Weighted clusters for the transverse-field Ising antiferromagnet on an eight-coordinated tetragonal net, J = (1, 1, 0.4), h = 1

Spins 1/2 with Pauli matrices X, Y, Z sit on an infinite eight-coordinated tetragonal net. Its 3D cell has four sites (A1 to A4), and A1(0,0,1) is A1 shifted by (0,0,1) cells. Each cell's 16 bonds form three symmetry classes:
class 1, J₁ = 1: A1–A1(0,0,1), A2–A2(0,0,1), A3–A3(0,0,1), A4–A4(0,0,1) (making chains)
class 2, J₂ = 1: A1–A2(−1,0,0), A1–A4(0,1,0), A2–A3(0,1,0), A3–A4(1,0,0) (making squares)
class 3, J₃ = 0.4: A1–A2, A1–A2(0,0,−1), A1–A4, A1–A4(0,0,−1), A2–A3, A2–A3(0,0,−1), A3–A4, A3–A4(0,0,1) (making one-dimensional strands)
H = Σ J ZᵢZⱼ − h Σ Xᵢ counts each bond once, with h = 1. Bound the ground-state energy per site, e.

Bounds are rounded outwards (lower ones down, upper ones up). Gaps and percentages come from the printed numbers.

Let z₁, z₂, z₃ be the means of ⟨ZZ⟩ over each class and x that of ⟨X⟩ over the sites. Then e = z₁ + z₂ + 0.8 z₃ − x. A site's X term anticommutes with its half of its bonds, of norm 2.8. Their squares add, so e ≥ −√(1² + 2.8²) ≥ −2.9733.

Any state bounds e from above. These repeat a unit along the given cell vectors, perhaps with commuting or disjoint gates on top, so that interval arithmetic can evaluate them on the infinite lattice.
optimized unit | repeated by | e ≤
eight unentangled spins | (1,0,0) (0,1,0) (0,0,2) | −2.125 + 10⁻⁶
eight spins with 32 commuting gates exp(−iθSᶻSᶻ), one a bond, in local axes | (1,0,0) (0,1,0) (0,0,2) | −2.1257
one 16-site cluster | (1,0,0) (0,1,0) (0,0,4) | −2.1255
one 16-site cluster joined by four 4-site gates | (1,0,0) (0,1,0) (0,0,4) | −2.1256

For Anderson's cluster bound, spread one cell's total couplings, 4 for z₁, 4 for z₂, 3.2 for z₃ and −4 for x, over the matching terms in a cluster, to make an operator W. Averaged over its symmetry copies, ⟨W⟩ = 4e in the ground state, so e ≥ λ/4 for its lowest eigenvalue λ. The weights can be tuned, and other terms added with weights that cancel over equivalent places, since neither changes that average. These are five of 38 clusters tried with tuned weights, each the best trade-off of bound and simplicity in its size range, except III, picked as a weaker contrast:
I, a triangle with three of its 15 neighbours: A1, A2, A2(0,0,−1), A4(0,1,0), A1(0,0,1), A1(0,0,−1)
II, a class-1 bond with six of its twelve neighbours: A1, A1(0,0,1), A2, A4, A2(−1,0,0), A4(0,1,0), A2(−1,0,1), A4(0,1,1)
III, a class-2 bond with four of its 14 neighbours and two further sites: A1, A2(−1,0,0), A2, A1(−1,0,0), A2(0,0,−1), A1(−1,0,1), A3(0,0,−1), A4(−1,0,0)
IV, a square with six of its 20 neighbours: A1, A1(0,0,1), A2(−1,0,1), A2(−1,0,0), A4, A3(−1,0,0), A4(0,0,1), A4(0,0,−1), A3(−1,0,1), A3(−1,0,−1)
V, a square with six of its 20 neighbours and two further sites: A1, A1(0,0,1), A2(−1,0,1), A2(−1,0,0), A4, A3(−1,0,0), A1(0,−1,0), A2(−1,−1,0), A4(0,0,1), A4(0,0,−1), A3(−1,0,1), A3(−1,0,−1)

The table has certified lower bounds on e, with the number of free weights in brackets. The gap is from a row's best bound to the best trial state's energy, relative to that energy's magnitude, 2.1257.
cluster | sites | bonds by class | equal weights | tuned weights | added pair terms | added three-site terms | gap | seconds
I | 6 | 3+1+4 | −2.2691 | −2.1419 (5) | −2.1417 (9) | −2.1357 (23) | 0.47% | 0.3
II | 8 | 3+4+4 | −2.3257 | −2.1352 (3) | −2.1332 (5) | −2.1332 (12) | 0.35% | 0.7
III | 8 | 2+1+8 | −2.4068 | −2.2446 (3) | −2.2443 (8) | −2.2443 (22) | 5.6% | 0.7
IV | 10 | 6+5+8 | −2.1419 | −2.1314 (6) | −2.1306 (20) | −2.1279 (118) | 0.10% | 16
V | 12 | 6+8+8 | −2.1480 | −2.1298 (9) | −2.1286 (30) | not run | 0.14% | 9
On IV, tuned weights close 65% of the gap from −2.1419, added pair terms 4.9% and added three-site terms 17%. The 6 sites of I beat the 8 of III by 0.1086.

Number the sites of II from 1 to 8. Each row's terms share its weight evenly.
for | terms | equal weight | mean in a ground state of that W | tuned weight
z₁ | 1–2 | 4/3 | −0.966 | 4.4
z₁ | 5–7, 6–8 | 8/3 | −0.953 | −0.4
z₂ | 1–5, 1–6, 2–7, 2–8 | 4 | −0.959 | 4
z₃ | 1–3, 1–4, 2–3, 2–4 | 3.2 | −0.008 | 3.2
x | 1, 2 | −1 | 0.174 | −3.2
x | 3, 4 | −1 | 0.998 | 0
x | 5, 6, 7, 8 | −2 | 0.221 | −0.8
Equal weights let x be 0.174 on site 1 but 0.998 on the equivalent site 3. Tuning gives these two terms the weights −1.6 and 0, and both means become 0.279 in a mixture of the tuned W's lowest states. With these rounded weights, interval Cholesky factorization proves W ≥ −8.5414, so e ≥ −2.1354. The table's −2.1352 comes from a separate certificate, with the weights tuned to seven decimals.

That optimum still tells apart operators that the lattice makes equivalent. Added terms equalize the set below, the best of up to four tried, using one of the two further free weights.
added terms | mean beforehand | weight
Y₁Y₂ | 0.075 | 0.2
Y₅Y₇, Y₆Y₈ | 0.010 | −0.2
The seven earlier weights are now 5.3, −1.3, 4, 3.2, −3.66, 0, −0.34. With this rounding, W ≥ −8.5336, so e ≥ −2.1334, a gain of 0.002. The table's −2.1332 comes from a separate certificate, with all five free weights tuned to seven decimals.

The best lower bound is the table's entry for IV with added three-site terms, whose certificate isn't printed. So −2.1279 ≤ e ≤ −2.1257. Diagonalizing 16 sites with periods (1,1,−1) (1,0,1) (0,1,2) gives an uncertified −2.1257.
uncertified mean | optimum of cluster IV | best trial state | difference × coefficient in e
z₁ | −0.9299 | −0.9363 | −0.0064
z₂ | −0.9333 | −0.9363 | −0.0030
z₃ | −0.0016 | −0.0002 | 0.0011
x | 0.2633 | 0.2529 | 0.0104
The last column adds up to 0.0021, which differs from cluster IV's gap of 0.0022 owing to rounding.

Retuning cluster IV, without added terms, at other values of h gives these bounds, beside its uncertified means:
h | e ≥ | z₁ | z₂ | z₃ | x
0.25 | −2.0080 | −1.00 | −1.00 | −0.0004 | 0.06
0.5 | −2.0320 | −0.98 | −0.98 | −0.002 | 0.13
0.75 | −2.0727 | −0.96 | −0.96 | −0.004 | 0.20
1.25 | −2.2100 | −0.86 | −0.88 | −0.02 | 0.36
1.5 | −2.3115 | −0.78 | −0.81 | −0.04 | 0.46
2 | −2.5890 | −0.57 | −0.65 | −0.09 | 0.65
Used as a trial state at another h, the original ground state has energy e + (−x)(h − 1), which can't be below that row's bound. Since e ≤ −2.1257, h = 1.25 gives x ≤ (−2.2100 + 2.1257)/(−0.25) ≤ 0.338 and h = 0.75 gives x ≥ (−2.0727 + 2.1257)/0.25 ≥ 0.212.